A strict-correlation bound on the ground state of five electrons hopping on 9 sites of a triangular lattice

A finite lattice model has five spin-polarized electrons, at most one per site. Along two unit vectors at 60°, the sites are A (3,0), B (1,1), C (2,1), D (3,1), E (0,2), F (1,2), G (2,2), H (0,3), J (1,3):

      A
   B C D
  E F G
   H J

The Coulomb pair energy 60/r is rounded to w = 60, 35, 30, 23, 20 at squared distances r² = 1, 3, 4, 7, 9. A neutralizing background, −(5/9)Σ_j w_ij, gives the rounded site energies v = A −159, B −192, C −222, D −178, E −181, F −236, G −208, H −179, J −185. With n_i counting the particles on site i, the Hamiltonian is Ĥ = T + Σ v_i n_i + W, where W is the total repulsion and T hops with amplitude −t = −3 along the bonds AC, AD, BC, BE, BF, CD, CF, CG, DG, EF, EH, FG, FH, FJ, GJ, HJ. E₀ is its lowest eigenvalue.

Bounds are rounded outwards (lower ones down, upper ones up). Gaps come from the printed numbers.

The pair energies are
   B  C  D  E  F  G  H  J
A 35 60 60 23 30 35 20 23
B    60 30 60 60 35 35 30
C       60 35 60 60 30 35
D          23 35 60 23 30
E             60 30 60 35
F                60 60 60
G                   35 60
H                      60

Upper bounds. Without hopping, a best configuration (list of occupied sites) is ABFGH, with repulsion 35 + 30 + 35 + 20 + 60 + 35 + 35 + 60 + 60 + 35 = 405 and site energy −974, so E₀ ≤ −569. A trial vector from diagonalizing 126 states gives E₀ ≤ −574.40, with ⟨n⟩ = A 0.89, B 0.93, C 0.09, D 0.14, E 0.07, F 0.95, G 0.92, H 0.94, J 0.08 (rounding makes them total 5.01). Gaps are relative to the 5.40 that hopping gains.

Lower bounds. For any potential u, Ĥ = (T + Σ (v_i + u_i) n_i) + (W − Σ u_i n_i). The first part describes free fermions, and is at least the sum of its lowest filled levels, which are rounded down here. The second is classical, and is at least its minimum over the 126 configurations.
1. Take u = 0. The filled levels sum to −237.92 − 222.34 − 207.75 − 192.23 − 185.83 = −1046.07. The classical minimum is 346, at ABDHJ. So E₀ ≥ −700.07 (gap 2327%).
2. Take u = −v, which leaves bare hopping. The filled levels sum to −11.66 − 6.16 − 3.12 − 0.55 + 1.85 = −19.64. The classical minimum is 405 − 974 = −569, at ABFGH (tied with CDEFJ). So E₀ ≥ −588.64 (gap 264%).
3. Take the mean field of the trial occupations, Σ_{j≠i} w_ij ⟨n_j⟩, rounded and shifted: u = (0, 40, 134, 72, 97, 84, 45, 25, 98). The filled levels sum to −164.50 − 159.29 − 156.93 − 153.06 − 147.83 = −781.61. The classical minimum is 433 − 485 = −52, at CDEFJ. So E₀ ≥ −833.61 (gap 4800%).
4. Maximize over u, which is Kohn–Sham theory with the strictly correlated functional, and round: u = (0, 33, 61, 18, 23, 69, 48, 19, 26). The filled levels sum to −174.07 − 166.49 − 162.35 − 160.51 − 158.26 = −821.68. The classical minimum is 366 − 130 = 236, at ABEGJ (tied with ABFGH, BCDHJ and CDEFJ). So E₀ ≥ −585.68 (gap 209%).

Before u is rounded, mixtures of the free ground states and of the classical minima share one density, A 0.59, B 0.62, C 0.41, D 0.41, E 0.38, F 0.95, G 0.59, H 0.62, J 0.42 (uncertified; rounding makes them total 4.99). The determinant of the filled levels is itself a trial state, with energy at most −560.7, which is worse than not hopping at all. The gap of 11.28 has two sources: the trial vector lies 7.26 above step 4's sum of levels and 4.02 above its classical minimum. Eight of the vector's likeliest configurations are
configuration | repulsion W | Σu | W − Σu above its minimum | probability
ABFGH | 405 | 169 | 0 | 0.718
BDFGH | 433 | 187 | 10 | 0.068
ABDFH | 388 | 139 | 13 | 0.036
ACFGH | 450 | 197 | 17 | 0.018
ABGHJ | 368 | 126 | 6 | 0.016
ABFGJ | 428 | 176 | 16 | 0.015
AEFGH | 413 | 159 | 18 | 0.014
ABCGH | 405 | 161 | 8 | 0.013

Changing the hopping, with u optimized anew and each gap relative to that hopping's gain:
t | E₀ ≥, with u = 0 | E₀ ≥, best u | E₀ ≤ | gap
1 | −697.4 | −574.47 | −569.70 | 681%
3 | −700.1 | −585.68 | −574.40 | 209%
10 | −720.6 | −627.42 | −610.97 | 39%
30 | −818.8 | −756.58 | −738.14 | 11%
100 | −1261.8 | −1213.59 | −1193.96 | 3.1%